Does a stack of three dielectric layers reflect at every angle up to 90°?

An infinite stack of period 1 has thicknesses d = 0.4, 0.3 and 0.3 and permittivities ε = 20, 8 and 2. Let ν be the period over the vacuum wavelength, and λ = (2πν)². Light that has angle θ in vacuum obeys −(p u′)′ = λ w u, with p = 1 and w = ε − sin²θ for TE waves, or p = 1/ε and w = 1 − sin²θ/ε for TM waves. The first gap runs from ν₁ to ν₂. Is any frequency in it for both polarizations and all θ ≤ 90°?

Bounds are rounded outwards (lower ones down, upper ones up). Percentages come from the printed numbers.

As θ grows w falls, so by min–max every edge rises, and only ν₂ at 0° and ν₁ at 90° matter. At 0° the two polarizations have the same bands, so start there with TE. The edges are the two lowest antiperiodic eigenvalues λⱼ = 1/xⱼ, and by Hadamard's theorem the period's transfer matrix has (2 + tr T)/4 = Π(1 − λxⱼ). A layer with r = d/p, m = wd and φ² = λrm multiplies (u, pu′) by [[cos φ, r sin φ/φ], [−λm sin φ/φ, cos φ]]. The running product T is a power series with exact rational coefficients, shown here cut short and rounded:

through layer | r | m | T₁₁ | T₁₂ | T₂₁ | T₂₂
1 | 0.4 | 8 | 1 − 1.6λ + 0.42667λ² | 0.4 − 0.21333λ | −8λ + 4.2667λ² | 1 − 1.6λ + 0.42667λ²
2 | 0.3 | 2.4 | 1 − 4.36λ + 2.5923λ² | 0.7 − 0.87333λ | −10.4λ + 11.275λ² | 1 − 2.92λ + 1.6515λ²
3 | 0.3 | 0.6 | 1 − 7.57λ + 6.4620λ² | 1 − 1.8213λ | −11λ + 14.845λ² | 1 − 3.43λ + 2.4522λ²

The full, unrounded product has
(2 + tr T)/4 ≈ 1 − 2.75 λ + 2.228558 λ² − 0.7111136 λ³ + 0.1204128 λ⁴ − 0.01261834 λ⁵ + …

The xⱼ are the Green's operator's eigenvalues, all positive, and Newton's identities give its traces sₙ = Σ xⱼⁿ:
s₁ = Σr Σm/4 = 1×11/4 = 2.75
s₂ ≈ 2.75 s₁ − 2.228558 × 2 ≈ 3.105384
s₃ ≈ 2.75 s₂ − 2.228558 s₁ + 0.7111136 × 3 ≈ 4.544612
s₄ ≈ 2.75 s₃ − 2.228558 s₂ + 0.7111136 s₁ − 0.1204128 × 4 ≈ 7.051066
s₅ ≈ 2.75 s₄ − 2.228558 s₃ + 0.7111136 s₂ − 0.1204128 s₁ + 0.01261834 × 5 ≈ 11.20274

Since x₁ ≤ s₁, ν₁ ≥ 0.0959 (Lyapunov, Krein). The ratio sₙ/sₙ₋₁ bounds x₁ from below, being a weighted mean of the xⱼ. Likewise the roots of (s₃ − xs₂)(s₅ − xs₄) = (s₄ − xs₃)² are Ritz values, and bound x₁ and x₂ from below. From these s₂ to s₅, x² − 2.20833x + 0.961220 ≈ 0, so x₁ ≥ 1.6120 and x₂ ≥ 0.596. Each leaves less of s₅ for the other: x₁⁵ + x₂⁵ ≤ s₅, with x₂ ≤ x₁, gives x₁ ≤ 1.6192 and x₂ ≤ 0.796. The exact traces confirm all four. Without rounding, in terms of ν = 1/(2π√x), and ending at other traces, against a true gap of about 0.06804 (uncertified, from the roots of 2 + tr T):

last trace | ν₁ | ν₂ | share of the gap proved
1 | ≥ 0.0959 | ≥ 0.135 | none
2 | [0.119, 0.150] | ≥ 0.142 | none
3 | [0.1236, 0.1316] | ≥ 0.150 | 27.0%
4 | [0.1246, 0.1270] | [0.160, 0.303] | 48.5%
5 | [0.12507, 0.12536] | [0.178, 0.207] | 77.4%
6 | [0.125148, 0.125171] | [0.1894, 0.1953] | 94.4%
7 | [0.1251549, 0.1251566] | [0.1924, 0.1936] | 98.8%
8 | [0.1251554, 0.1251556] | [0.19305, 0.19326] | 99.8%
9 | [0.1251554, 0.1251555] | [0.193167, 0.193205] | 99.96%

For TM at 90°:

through layer | r | m | T₁₁ | T₁₂ | T₂₁ | T₂₂
1 | 8 | 0.38 | 1 − 1.52λ + 0.38507λ² | 8 − 4.0533λ | −0.38λ + 0.19253λ² | 1 − 1.52λ + 0.38507λ²
2 | 2.4 | 0.2625 | 1 − 2.747λ + 1.4382λ² | 10.4 − 10.473λ | −0.6425λ + 0.73880λ² | 1 − 3.935λ + 2.1649λ²
3 | 0.6 | 0.15 | 1 − 3.1775λ + 2.0113λ² | 11 − 13.311λ | −0.7925λ + 1.1820λ² | 1 − 5.54λ + 3.9367λ²

The full, unrounded product has
(2 + tr T)/4 ≈ 1 − 2.179375 λ + 1.486993 λ² − 0.4033965 λ³ + 0.05840590 λ⁴ − 0.005247882 λ⁵ + …

s₁ = Σr Σm/4 = 11×0.7925/4 = 2.179375
s₂ ≈ 2.179375 s₁ − 1.486993 × 2 ≈ 1.775689
s₃ ≈ 2.179375 s₂ − 1.486993 s₁ + 0.4033965 × 3 ≈ 1.839366
s₄ ≈ 2.179375 s₃ − 1.486993 s₂ + 0.4033965 s₁ − 0.05840590 × 4 ≈ 2.013760
s₅ ≈ 2.179375 s₄ − 1.486993 s₃ + 0.4033965 s₂ − 0.05840590 s₁ + 0.005247882 × 5 ≈ 2.268872

From these s₂ to s₅, x² − 1.68673x + 0.613141 ≈ 0, so x₁ ≥ 1.1566 and x₂ ≥ 0.530. Then x₁ ≤ 1.1737 and x₂ ≤ 0.725. The exact traces confirm all four. Without rounding, in terms of ν = 1/(2π√x), and ending at other traces, against a true gap of about 0.054015:

last trace | ν₁ | ν₂ | share of the gap proved
1 | ≥ 0.107 | ≥ 0.152 | none
2 | [0.137, 0.177] | ≥ 0.163 | none
3 | [0.143, 0.157] | ≥ 0.167 | 18.5%
4 | [0.1458, 0.1512] | [0.173, 0.354] | 40.4%
5 | [0.1469, 0.1480] | [0.187, 0.219] | 72.2%
6 | [0.14722, 0.14734] | [0.1977, 0.2037] | 93.2%
7 | [0.1472645, 0.1472735] | [0.20068, 0.20164] | 98.9%
8 | [0.1472675, 0.1472683] | [0.20118, 0.20134] | 99.8%
9 | [0.1472677, 0.1472679] | [0.201267, 0.201292] | 99.97%

So ν₁ at 90° lies in [0.1472677, 0.1472679] for TM, and nine traces likewise put it in [0.12920, 0.12921] for TE, against [0.193167, 0.193205] for ν₂ at 0°. Hence 0.1472679 < ν < 0.193167 is in the gap throughout, which is 67% of the gap proved at 0°.